A lower bound worked in full for H₂PS⁻, (4e, 4o)

The model geometry is Cs, with these bond lengths in Å: P–S 2.05; each P–H 1.47. Angles: H1–P–H2 88°, H1–P–S 107°. H is the Coulomb Hamiltonian of 4 electrons in the 4 natural orbitals of a ¹A′ CASSCF/cc-pVDZ solution, with 15 inner orbitals (12 a′, 3 a″) kept full.

Orbitals (Cs labels; main atomic weights):
1 (a′): σ(P–H); H 1s 49%, P 3p 43%
2 (a″): σ(P–H); H 1s 59%, P 3p 38%
3 (a′): σ*(P–H); H 1s 47%, P 3p 32%
4 (a″): σ*(P–H); P 3p 50%, H 1s 41%

With E_pq = Σ_σ a†_pσ a_qσ, and leaving out the constant energy of the nuclei and inner orbitals, H = Σ h_pq E_pq + ½ Σ (pq|rs)(E_pq E_rs − δ_qr E_ps). The integrals below, rounded to whole millihartrees (mEh), define this finite model, whose lower bounds say nothing about the continuum. Those not related to them by permutation symmetry are zero.
h₁₁ = −1543, h₂₂ = −1432, h₃₃ = −890, h₄₄ = −836, h₁₃ = −34, h₂₄ = 42
(11|11) = 453, (22|22) = 428, (33|33) = 485, (44|44) = 431, (11|22) = 424, (11|33) = 454, (11|44) = 407, (22|33) = 433, (22|44) = 415, (33|44) = 432
(12|12) = 125, (13|13) = 86, (14|14) = 53, (23|23) = 72, (24|24) = 87, (34|34) = 117
(11|13) = 5, (11|24) = −36, (12|14) = −57, (12|23) = −68, (12|34) = 112, (13|22) = −20, (13|24) = 69, (13|33) = −4, (13|44) = −15, (14|23) = 60, (14|34) = −63, (22|24) = −29, (23|34) = −75, (24|33) = −43, (24|44) = −14

Enclose its lowest singlet energy E by a trial state and a certificate short enough to check.

Energy bounds are rounded outwards (lower ones down, upper ones up), and floors on eigenvalues and the certificate's constant are rounded down. Gaps come from the printed energies.

The determinant Φ with occupations |2200⟩ has E₀ = 2h₁₁ + 2h₂₂ + (11|11) + (22|22) + 4(11|22) − 2(12|12) = −3623. These orthogonal functions have its spin:
E₄₂²Φ/2, with coupling to Φ (24|24) = 87, lies −2h₂₂ + 2h₄₄ − (22|22) + (44|44) − 4(11|22) + 4(11|44) + 2(12|12) − 2(14|14) = 1271 above it
E₃₁²Φ/2, with coupling to Φ (13|13) = 86, lies −2h₁₁ + 2h₃₃ − (11|11) + (33|33) − 4(11|22) + 4(22|33) + 2(12|12) − 2(23|23) = 1480 above it
E₃₂E₄₁Φ, with squared norm 4 and coupling to Φ −2(13|24) + 4(14|23) = 102
E₃₂²Φ/2, with coupling to Φ (23|23) = 72
E₄₁²Φ/2, with coupling to Φ (14|14) = 53
On Φ and these, H − E₀ has the lower triangle [0; 87, 1271; 86, 0, 1480; 102, −362, −362, 5618; 72, 117, 125, 16, 1339; 53, 125, 117, 16, 0, 1432]. The coefficients 1, −0.07, −0.06, −0.03, −0.04, −0.03 give E ≤ −3623 − 18.0717/1.0146 ≤ −3640.81. Full CI, which is numerically exact, gives E ≤ −3653.623, so the correlation energy E₀ − E is 30.623 mEh.

On 4 electrons, H is a sum over pairs of K = (h + h′)/3 + v, where h and h′ act on the pair's two electrons and v is their repulsion. A singlet has on average 3 singlet and 3 triplet pairs. Each costs at least K's lowest eigenvalue for its spin (the D condition). The normalized pair 11 has 2×(−1543)/3 + 453 = −575.7, and 12 has (−1543 − 1432)/3 + 424 ± 125. Here are K's blocks, as rounded lower triangles, each with a floor on its eigenvalues that was proved by exact elimination.
Singlet 11, 13, 22, 24, 33, 44: [−575.7; −9.0, −271.0; 125.0, −96.2, −526.7; −80.6, 172.0, −21.2, −254.0; 86.0, −21.7, 72.0, −106.1, −108.3; 53.0, −89.1, 87.0, 0, 117.0, −126.3] ≥ −698.8
Singlet 12, 14, 23, 34: [−442.7; −79.0, −333.0; −99.3, 181.0, −269.0; 129.0, −89.3, −104.0, −26.3] ≥ −501.8
Triplet 12, 14, 23, 34: [−692.7; 35.0, −439.0; −36.7, 43.0, −413.0; 9.0, 36.7, −46.0, −260.3] ≥ −703.7
Triplet 13, 24: [−443.0; 52.0, −428.0] ≥ −488.1
So E ≥ −3×698.8 − 3×703.7 = −4207.5, a gap of 1809% of the correlation energy.

Holes give the Q condition. The full shell has the Fock elements F₁₁ = −1543 + 453 + 2×424 − 125 + 2×454 − 86 + 2×407 − 53 = 1216, F₂₂ = −1432 + 428 + 2×424 − 125 + 2×433 − 72 + 2×415 − 87 = 1256, F₃₃ = −890 + 485 + 2×454 − 86 + 2×433 − 72 + 2×432 − 117 = 1958, F₄₄ = −836 + 431 + 2×407 − 53 + 2×415 − 87 + 2×432 − 117 = 1846, F₁₃ = 28 and F₂₄ = −27, and the energy tr(h + F) = 1575. Its 4 holes have −F for h and the same repulsion, and form 3 singlet and 3 triplet pairs.
Singlet 11, 13, 22, 24, 33, 44: [−357.7; −6.1, −518.0; 125.0, −96.2, −409.3; −80.6, 172.0, −28.3, −532.0; 86.0, −18.9, 72.0, −106.1, −820.3; 53.0, −89.1, 87.0, −7.1, 117.0, −799.7] ≥ −956.2
Singlet 12, 14, 23, 34: [−275.0; −84.0, −560.7; −97.3, 181.0, −566.3; 129.0, −87.3, −109.0, −719.0] ≥ −787.0
Triplet 12, 14, 23, 34: [−525.0; 30.0, −666.7; −38.7, 43.0, −710.3; 9.0, 38.7, −41.0, −953.0] ≥ −966.7
Triplet 13, 24: [−690.0; 52.0, −706.0] ≥ −750.7
So E ≥ 1575 − 3×956.2 − 3×966.7 = −4193.7, a gap of 1764%.

Subtracting squares first does better. Let γ_pq = ⟨E_pq⟩ and Γ_pq,rs = Σ_στ ⟨a†_pσ a†_qτ a_sτ a_rσ⟩ = Γ_qp,sr = Γ_rs,pq in a real state, so that ⟨H⟩ = Σ h_pq γ_pq + ½ Σ (pr|qs) Γ_pq,rs. ‖B‖² is ⟨B†B⟩ summed over any spin components, P†_pq = a†_p↑a†_q↓ + a†_q↑a†_p↓ (one term if p = q), and σ_pq = a†_p σ a_q with Pauli's matrices.
s₁ = ‖P†₁₂ − 0.65P†₁₄ − 0.59P†₂₃ + 0.1P†₃₄‖² = 3.5612 − 1.4225γ₁₁ − 1.3481γ₂₂ − 0.3581γ₃₃ − 0.4325γ₄₄ + 1.31γ₁₃ + 1.418γ₂₄ + Γ₁₂,₁₂ + Γ₁₂,₂₁ + 0.4225Γ₁₄,₁₄ + 0.4225Γ₁₄,₄₁ + 0.3481Γ₂₃,₂₃ + 0.3481Γ₂₃,₃₂ + 0.01Γ₃₄,₃₄ + 0.01Γ₃₄,₄₃ − 1.3Γ₁₂,₁₄ − 1.18Γ₁₂,₂₃ − 1.18Γ₁₂,₃₂ + 0.2Γ₁₂,₃₄ − 1.3Γ₁₂,₄₁ + 0.2Γ₁₂,₄₃ + 0.767Γ₁₄,₂₃ + 0.767Γ₁₄,₃₂ − 0.13Γ₁₄,₃₄ − 0.13Γ₁₄,₄₃ − 0.118Γ₂₃,₃₄ − 0.118Γ₂₃,₄₃
s₂ = ‖P†₂₂ + 0.93P†₁₁ + 0.13P†₃₃ + 0.11P†₄₄‖² = 1.8939 − 0.8649γ₁₁ − γ₂₂ − 0.0169γ₃₃ − 0.0121γ₄₄ + 0.43245Γ₁₁,₁₁ + 0.5Γ₂₂,₂₂ + 0.00845Γ₃₃,₃₃ + 0.00605Γ₄₄,₄₄ + 0.93Γ₁₁,₂₂ + 0.1209Γ₁₁,₃₃ + 0.1023Γ₁₁,₄₄ + 0.13Γ₂₂,₃₃ + 0.11Γ₂₂,₄₄ + 0.0143Γ₃₃,₄₄
s₃ = ‖P†₁₃ − 0.75P†₂₂ + 0.72P†₂₄ − 0.07P†₄₄‖² = 3.6042 − γ₁₁ − 1.0809γ₂₂ − γ₃₃ − 0.5233γ₄₄ + 1.1808γ₂₄ + Γ₁₃,₁₃ + Γ₁₃,₃₁ + 0.28125Γ₂₂,₂₂ + 0.5184Γ₂₄,₂₄ + 0.5184Γ₂₄,₄₂ + 0.00245Γ₄₄,₄₄ − 1.5Γ₁₃,₂₂ + 1.44Γ₁₃,₂₄ + 1.44Γ₁₃,₄₂ − 0.14Γ₁₃,₄₄ − 1.08Γ₂₂,₂₄ + 0.0525Γ₂₂,₄₄ − 0.1008Γ₂₄,₄₄
s₄ = ‖P†₁₄ + 0.82P†₁₂ + 0.3P†₂₃ + 0.07P†₃₄‖² = 3.5346 − 1.6724γ₁₁ − 0.7624γ₂₂ − 0.0949γ₃₃ − 1.0049γ₄₄ − 0.632γ₁₃ − 1.682γ₂₄ + 0.6724Γ₁₂,₁₂ + 0.6724Γ₁₂,₂₁ + Γ₁₄,₁₄ + Γ₁₄,₄₁ + 0.09Γ₂₃,₂₃ + 0.09Γ₂₃,₃₂ + 0.0049Γ₃₄,₃₄ + 0.0049Γ₃₄,₄₃ + 1.64Γ₁₂,₁₄ + 0.492Γ₁₂,₂₃ + 0.492Γ₁₂,₃₂ + 0.1148Γ₁₂,₃₄ + 1.64Γ₁₂,₄₁ + 0.1148Γ₁₂,₄₃ + 0.6Γ₁₄,₂₃ + 0.6Γ₁₄,₃₂ + 0.14Γ₁₄,₃₄ + 0.14Γ₁₄,₄₃ + 0.042Γ₂₃,₃₄ + 0.042Γ₂₃,₄₃
s₅ = ‖P†₂₄ − 0.87P†₁₁ + 0.8P†₁₃ − 0.09P†₃₃‖² = 4.045 − 1.3969γ₁₁ − γ₂₂ − 0.6481γ₃₃ − γ₄₄ + 1.536γ₁₃ + 0.37845Γ₁₁,₁₁ + 0.64Γ₁₃,₁₃ + 0.64Γ₁₃,₃₁ + Γ₂₄,₂₄ + Γ₂₄,₄₂ + 0.00405Γ₃₃,₃₃ − 1.392Γ₁₁,₁₃ − 1.74Γ₁₁,₂₄ + 0.0783Γ₁₁,₃₃ + 1.6Γ₁₃,₂₄ − 0.144Γ₁₃,₃₃ + 1.6Γ₁₃,₄₂ − 0.18Γ₂₄,₃₃
s₆ = ‖σ₁₃ + 0.92σ₂₄ − 0.13σ₃₁ − 0.12σ₄₂‖² = 0.0507γ₁₁ + 0.0432γ₂₂ + 3γ₃₃ + 2.5392γ₄₄ − 2.0338Γ₁₃,₁₃ − 1.0169Γ₁₃,₃₁ − 1.7216Γ₂₄,₂₄ − 0.8608Γ₂₄,₄₂ + 0.78Γ₁₁,₃₃ + 0.4792Γ₁₂,₃₄ + 0.9584Γ₁₂,₄₃ − 3.7424Γ₁₄,₂₃ − 1.8712Γ₁₄,₃₂ + 0.6624Γ₂₂,₄₄
s₇ = ‖σ₂₃ + 0.96σ₁₄ − 0.11σ₃₂ − 0.08σ₄₁‖² = 0.0192γ₁₁ + 0.0363γ₂₂ + 3γ₃₃ + 2.7648γ₄₄ − 1.856Γ₁₄,₁₄ − 0.928Γ₁₄,₄₁ − 2.0242Γ₂₃,₂₃ − 1.0121Γ₂₃,₃₂ + 0.4608Γ₁₁,₄₄ + 0.7424Γ₁₂,₃₄ + 0.3712Γ₁₂,₄₃ − 3.8752Γ₁₃,₂₄ − 1.9376Γ₁₃,₄₂ + 0.66Γ₂₂,₃₃
s₈ = ‖E₂₄ + 0.81E₁₃ + 0.14E₃₁ + 0.14E₄₂‖² = 0.0196γ₁₁ + 0.0196γ₂₂ + 0.6561γ₃₃ + γ₄₄ + 0.6757Γ₁₃,₃₁ + 1.0196Γ₂₄,₄₂ + 0.2268Γ₁₁,₃₃ + 0.5068Γ₁₂,₃₄ + 1.6592Γ₁₄,₃₂ + 0.28Γ₂₂,₄₄
s₉ = ‖E₂₃ + 0.83E₁₄ + 0.08E₃₂ + 0.05E₄₁‖² = 0.0025γ₁₁ + 0.0064γ₂₂ + γ₃₃ + 0.6889γ₄₄ + 0.6914Γ₁₄,₄₁ + 1.0064Γ₂₃,₃₂ + 0.083Γ₁₁,₄₄ + 0.2328Γ₁₂,₄₃ + 1.668Γ₁₃,₄₂ + 0.16Γ₂₂,₃₃
s₁₀ = ‖P†₁₃ − 0.68P†₂₄ + 0.13P†₁₁‖² = 2.9417 − 1.0169γ₁₁ − 0.4624γ₂₂ − γ₃₃ − 0.4624γ₄₄ − 0.26γ₁₃ + 0.00845Γ₁₁,₁₁ + Γ₁₃,₁₃ + Γ₁₃,₃₁ + 0.4624Γ₂₄,₂₄ + 0.4624Γ₂₄,₄₂ + 0.26Γ₁₁,₁₃ − 0.1768Γ₁₁,₂₄ − 1.36Γ₁₃,₂₄ − 1.36Γ₁₃,₄₂

In ⟨H⟩ − 117.7s₁ − 132s₂ − 81s₃ − 30s₄ − 56s₅ − 38.5s₆ − 36.4s₇ − 78s₈ − 72s₉ − 13.3s₁₀, these coefficients change:
constant: −3.5612×117.7 − 1.8939×132 − 3.6042×81 − 3.5346×30 − 4.045×56 − 2.9417×13.3 ≥ −1332.78
γ₁₁: −1543 + 1.4225×117.7 + 0.8649×132 + 81 + 1.6724×30 + 1.3969×56 − 0.0507×38.5 − 0.0192×36.4 − 0.0196×78 − 0.0025×72 + 1.0169×13.3 ≈ −1042.84
γ₂₂: −1432 + 1.3481×117.7 + 132 + 1.0809×81 + 0.7624×30 + 56 − 0.0432×38.5 − 0.0363×36.4 − 0.0196×78 − 0.0064×72 + 0.4624×13.3 ≈ −973.73
γ₃₃: −890 + 0.3581×117.7 + 0.0169×132 + 81 + 0.0949×30 + 0.6481×56 − 3×38.5 − 3×36.4 − 0.6561×78 − 72 + 13.3 ≈ −1060.06
γ₄₄: −836 + 0.4325×117.7 + 0.0121×132 + 0.5233×81 + 1.0049×30 + 56 − 2.5392×38.5 − 2.7648×36.4 − 78 − 0.6889×72 + 0.4624×13.3 ≈ −974.81
γ₁₃: −68 − 1.31×117.7 + 0.632×30 − 1.536×56 + 0.26×13.3 ≈ −285.79
γ₂₄: 84 − 1.418×117.7 − 1.1808×81 + 1.682×30 ≈ −128.08
Γ₁₁,₁₁: 226.5 − 0.43245×132 − 0.37845×56 − 0.00845×13.3 ≈ 148.11
Γ₁₂,₁₂: 424 − 117.7 − 0.6724×30 ≈ 286.13
Γ₁₂,₂₁: 125 − 117.7 − 0.6724×30 ≈ −12.87
Γ₁₃,₁₃: 454 − 81 − 0.64×56 + 2.0338×38.5 − 13.3 ≈ 402.16
Γ₁₃,₃₁: 86 − 81 − 0.64×56 + 1.0169×38.5 − 0.6757×78 − 13.3 ≈ −57.69
Γ₁₄,₁₄: 407 − 0.4225×117.7 − 30 + 1.856×36.4 ≈ 394.83
Γ₁₄,₄₁: 53 − 0.4225×117.7 − 30 + 0.928×36.4 − 0.6914×72 ≈ −42.73
Γ₂₂,₂₂: 214 − 0.5×132 − 0.28125×81 ≈ 125.22
Γ₂₃,₂₃: 433 − 0.3481×117.7 − 0.09×30 + 2.0242×36.4 ≈ 463.01
Γ₂₃,₃₂: 72 − 0.3481×117.7 − 0.09×30 + 1.0121×36.4 − 1.0064×72 ≈ −7.29
Γ₂₄,₂₄: 415 − 0.5184×81 − 56 + 1.7216×38.5 − 0.4624×13.3 ≈ 377.14
Γ₂₄,₄₂: 87 − 0.5184×81 − 56 + 0.8608×38.5 − 1.0196×78 − 0.4624×13.3 ≈ −63.53
Γ₃₃,₃₃: 242.5 − 0.00845×132 − 0.00405×56 ≈ 241.16
Γ₃₄,₃₄: 432 − 0.01×117.7 − 0.0049×30 ≈ 430.68
Γ₃₄,₄₃: 117 − 0.01×117.7 − 0.0049×30 ≈ 115.68
Γ₄₄,₄₄: 215.5 − 0.00605×132 − 0.00245×81 ≈ 214.5
Γ₁₁,₁₃: 10 + 1.392×56 − 0.26×13.3 ≈ 84.49
Γ₁₁,₂₂: 125 − 0.93×132 = 2.24
Γ₁₁,₂₄: −114 + 1.74×56 + 0.1768×13.3 ≈ −14.21
Γ₁₁,₃₃: 86 − 0.1209×132 − 0.0783×56 − 0.78×38.5 − 0.2268×78 ≈ 17.94
Γ₁₁,₄₄: 53 − 0.1023×132 − 0.4608×36.4 − 0.083×72 ≈ 16.75
Γ₁₂,₁₄: −72 + 1.3×117.7 − 1.64×30 = 31.81
Γ₁₂,₂₃: −136 + 1.18×117.7 − 0.492×30 ≈ −11.87
Γ₁₂,₃₂: −40 + 1.18×117.7 − 0.492×30 ≈ 84.13
Γ₁₂,₃₄: 138 − 0.2×117.7 − 0.1148×30 − 0.4792×38.5 − 0.7424×36.4 − 0.5068×78 ≈ 26.01
Γ₁₂,₄₁: −114 + 1.3×117.7 − 1.64×30 = −10.19
Γ₁₂,₄₃: 120 − 0.2×117.7 − 0.1148×30 − 0.9584×38.5 − 0.3712×36.4 − 0.2328×72 ≈ 25.84
Γ₁₃,₂₂: −136 + 1.5×81 = −14.5
Γ₁₃,₂₄: 224 − 1.44×81 − 1.6×56 + 3.8752×36.4 + 1.36×13.3 ≈ 176.91
Γ₁₃,₃₃: −8 + 0.144×56 ≈ 0.06
Γ₁₃,₄₂: 120 − 1.44×81 − 1.6×56 + 1.9376×36.4 − 1.668×72 + 1.36×13.3 ≈ −117.72
Γ₁₃,₄₄: −126 + 0.14×81 = −114.66
Γ₁₄,₂₃: 224 − 0.767×117.7 − 0.6×30 + 3.7424×38.5 ≈ 259.81
Γ₁₄,₃₂: 138 − 0.767×117.7 − 0.6×30 + 1.8712×38.5 − 1.6592×78 ≈ −27.65
Γ₁₄,₃₄: −30 + 0.13×117.7 − 0.14×30 ≈ −18.9
Γ₁₄,₄₃: −126 + 0.13×117.7 − 0.14×30 ≈ −114.9
Γ₂₂,₂₄: −58 + 1.08×81 = 29.48
Γ₂₂,₃₃: 72 − 0.13×132 − 0.66×36.4 − 0.16×72 ≈ 19.3
Γ₂₂,₄₄: 87 − 0.11×132 − 0.0525×81 − 0.6624×38.5 − 0.28×78 ≈ 20.89
Γ₂₃,₃₄: −150 + 0.118×117.7 − 0.042×30 ≈ −137.37
Γ₂₃,₄₃: −86 + 0.118×117.7 − 0.042×30 ≈ −73.37
Γ₂₄,₃₃: −150 + 0.18×56 = −139.92
Γ₂₄,₄₄: −28 + 0.1008×81 ≈ −19.84
Γ₃₃,₄₄: 117 − 0.0143×132 ≈ 115.11
Sharing each, unrounded, among its equal moments gives new integrals, and a new K.
Singlet 11, 13, 22, 24, 33, 44: [−399.01; −7.61, −356.50; 2.24, −10.25, −398.71; −10.05, 29.59, −9.34, −335.90; 17.94, −67.31, 19.30, −98.94, −224.39; 16.75, −81.08, 20.89, −44.22, 115.11, −220.87] ≥ −401.57
Singlet 12, 14, 23, 34: [−398.93; −10.54, −320.45; −11.50, 116.08, −222.21; 25.93, −114.53, −126.72, −131.94] ≥ −401.57
Triplet 12, 14, 23, 34: [−373.19; −0.35, −234.99; −0.37, 143.73, −207.63; 0.08, 0.37, −10.65, −363.29] ≥ −373.20
Triplet 13, 24: [−241.11; 147.31, −208.84] ≥ −373.18
So E ≥ −1332.78 − 3×401.57 − 3×373.20 = −3657.09, a gap of 11%, and with the short trial state −3657.09 ≤ E ≤ −3640.81.

What each square buys, with the weights optimized afresh each time:
square | E ≥ with those up to it | E ≥ with all but it
s₁ | −3932 | −3906
s₂ | −3760.0 | −3896
s₃ | −3727.8 | −3709.7
s₄ | −3701.6 | −3690.4
s₅ | −3681.4 | −3686.6
s₆ | −3675.2 | −3671.0
s₇ | −3666.5 | −3667.2
s₈ | −3659.0 | −3666.2
s₉ | −3658.1 | −3658.6
s₁₀ | −3656.6 | −3658.1

A semidefinite program over all squares of aa, a†a† and a†a (DQG) certifies −3654.298 (a gap of 2.2%, in 0.04 s). Adding T1 and T2′, the sums of two squares of cubic operators whose three-electron terms cancel, gives −3653.624 (exact but for rounding).